How strongly can electrons and light ions of charge 2 bind?

Electrons of charge −1 and principal masses 1, 1 and 5 neutralize ions of charge 2 and mass 0.5, in three dimensions, with Coulomb forces, in Hartree units. Both are fermions, whose numbers of flavours (spins and valleys, electrons first) are (2, 4), (2, 8), (6, 8), (8, 8) or (12, 2). We bound e, the least energy per ion over all numbers of particles.

The ratios of lower to upper bounds come from the printed numbers, and are rounded up.

Freeze one species, and let the other, with ν flavours and density ρ, move among them. By the Lieb–Thirring inequality its kinetic energy is at least K∫ρ^(5/3), with K = 0.3(6π²/(1.456ν))^(2/3)/m, where the geometric mean mass m is 1.71 for electrons and 0.5 for ions. Each step is rounded to the safe side.

Baxter's inequality bounds the whole Coulomb energy by −pΣ1/Dᵢ, Dᵢ being a moving particle's distance to the nearest frozen one, and p = 5 for electrons or 8 for ions. Add and subtract μ for each moving particle. Minimizing over ρ, the well (p/r − μ)₊ around each frozen particle costs at most w/√μ, with w = (π²/2)(0.6/K)^(3/2)p³. So e ≥ −2μ − w/√μ for electrons, and −μ − 2w/√μ for ions.

Flavours | (2, 4) | (2, 8) | (6, 8) | (8, 8) | (12, 2)
electrons move: K | 1.307 | 1.307 | 0.6283 | 0.5187 | 0.3958
w | 191.9 | 191.9 | 575.7 | 767.5 | 1152
best μ | 13.2 | 13.2 | 27.5 | 33.3 | 43.6
e ≥ | −79.3 | −79.3 | −165 | −200 | −262
ions move: K | 2.816 | 1.773 | 1.773 | 1.773 | 4.470
w | 248.5 | 497.4 | 497.4 | 497.4 | 124.3
best μ | 39.5 | 62.8 | 62.8 | 62.8 | 24.9
e ≥ | −119 | −189 | −189 | −189 | −74.8

Thomas–Fermi theory keeps the screening. By Teller's theorem its molecules lie above their separate atoms. For an atom of charge z, any screened potential zχ(br)/r with χ(0) = 1 gives E ≥ −1.6π(0.6/K)^(3/2)z^(5/2)I/√b − z²bJ/2, with I = ∫χ^(5/2)dy/√y and J = ∫χ′²dy. The best b turns that into −cz^(7/3)/K.

χ(y) | I, a Beta function | J | c ≤
(1 − y)³, cut at 1 | B(1/2, 17/2) = 0.6169 | 9/5 | 2.329
(1 − y)⁸, cut at 1 | B(1/2, 21) = 0.3891 | 64/15 | 2.283
(1 + y)^(−1) | B(1/2, 2) = 1.3333 | 1/3 | 2.219
(1 + y)^(−5) | B(1/2, 12) = 0.5170 | 25/11 | 2.237

By the Lieb–Oxford inequality, exchange and correlation gain at most 1.64∫ρ^(4/3). A share x of the kinetic energy caps that at 1.64²/(4xK) for each moving particle (all for unit charge; moving ions have z = 1/2, and 16 times the energy). So e ≥ −a/(1 − x) − s/x, which at best is −(√a + √s)², with the atoms' a = 11.19/K and s = 1.3448/K for electrons, and 14.09/K and 10.7584/K for ions. Finally, split H = (T₁ + θV) + (T₂ + (1 − θ)V) to use both kinetic energies. Bounds −A and −B go with the coupling's square, so e ≥ −θ²A − (1 − θ)²B, or −AB/(A + B) at best.

Flavours | (2, 4) | (2, 8) | (6, 8) | (8, 8) | (12, 2)
electrons move: a | 8.562 | 8.562 | 17.81 | 21.58 | 28.28
s | 1.029 | 1.029 | 2.141 | 2.593 | 3.398
e ≥ | −15.6 | −15.6 | −32.4 | −39.2 | −51.3
ions move: a | 5.004 | 7.947 | 7.947 | 7.947 | 3.153
s | 3.821 | 6.068 | 6.068 | 6.068 | 2.407
e ≥ | −17.6 | −28.0 | −28.0 | −28.0 | −11.1
electrons' θ, by Teller | 0.53 | 0.64 | 0.46 | 0.42 | 0.18
e ≥, both, by Baxter | −47.6 | −55.9 | −88.1 | −97.2 | −58.2
e ≥, both, by Teller | −8.27 | −10.1 | −15.1 | −16.4 | −9.13

From above, distant atoms with two electrons in one spherical 1s orbital and the direction-averaged reduced mass 15/41 give e ≤ −1.041. Fermi seas at ion density n give tn^(2/3) − un^(1/3), or −u²/(4t) at best.

Flavours | (2, 4) | (2, 8) | (6, 8) | (8, 8) | (12, 2)
t, kinetic | 8.949 | 7.610 | 4.842 | 4.395 | 7.357
u, exchange | 4.106 | 3.622 | 3.082 | 2.970 | 3.923
e ≤, seas | −0.470 | −0.430 | −0.490 | −0.501 | −0.522
best lower/best upper | 7.95 | 9.71 | 14.6 | 15.8 | 8.78

So the matter is stable, and its binding is known to within a factor that runs from 7.95 to 15.8.